A Delsarte–Yudin test of the harmonic frame {0, 1, 3, 9} modulo 13 as a ground state of 1/r on ℂP³

N = 13 pure states of a system with 4 levels act as classical particles. Unit vectors x and y have the distance r = √(1 − |⟨x,y⟩|²). The energy E sums 1/r over all 78 pairs, and E₀ is its minimum. The candidate is the states with amplitudes ω^(ja)/√4, where ω = exp(2πi/13), a runs over 0, 1, 3, 9, and j = 0, …, 12.

Bounds are rounded outwards (lower ones down, upper ones up).

Among the a, the differences 1, 2, …, 6 modulo 13 occur 1, 1, 1, 1, 1, 1 times. So |Σ ω^(ja)|² = 3, 3, 3, 3, 3, 3 for j = 1, …, 6, and dividing by 16 gives the squared overlaps.

With t = |⟨x,y⟩|², a pair has f(t) = 1/(1 − t)^(1/2). The zonal polynomials of ℂP³ are P₁ = (4t − 1)/3, P₂ = (15t² − 10t + 1)/6, P₃ = (56t³ − 63t² + 18t − 1)/10, … Decimals are calculated from unrounded values, and then rounded.
t | partners n | f | P₁ | P₂ | P₃
3/16 | 12 | 1.1094004 | −1/12 | −89/1536 | 271/5120
So E/N = ½ Σ n f = 6.6564024. The candidate's structure factors S_k = 1 + Σ n P_k are S₁ = 0, S₂ = 39/128, S₃ = 2093/1280, so it's a 1-design. Any configuration's S_k are sums of squares, and for h = Σ c_k P_k,
2E/N = 13c₀ − h(1) + Σ n (f − h) + Σ_(k≥1) c_k S_k.
A bound needs h ≤ f and c₁, c₂, … ≥ 0.

Equality needs h to touch f at the candidate's value of t, tangentially. That takes degree 1, which the design's strength covers. At t = 3/16, f = 1.1094004 and f′ = 0.68270793, so the tangent is h = 1.1520696 + 0.51203095 P₁. The slack f − h = (t − 3/16)² f⁽²⁾(ξ)/2 is nonnegative, like every derivative of f.

Hence E₀/N ≥ (13c₀ − h(1))/2 ≈ (13 × 1.1520696 − 1.6641006)/2. Both slack sums vanish exactly on the candidate, so it is a ground state, and 6.656402 ≤ E₀/N ≤ 6.656403. Newton's products have no negative coefficient on P₁, P₂, …, so the proof works for every f with nonnegative derivatives: the candidate is universally optimal in Cohn and Kumar's sense.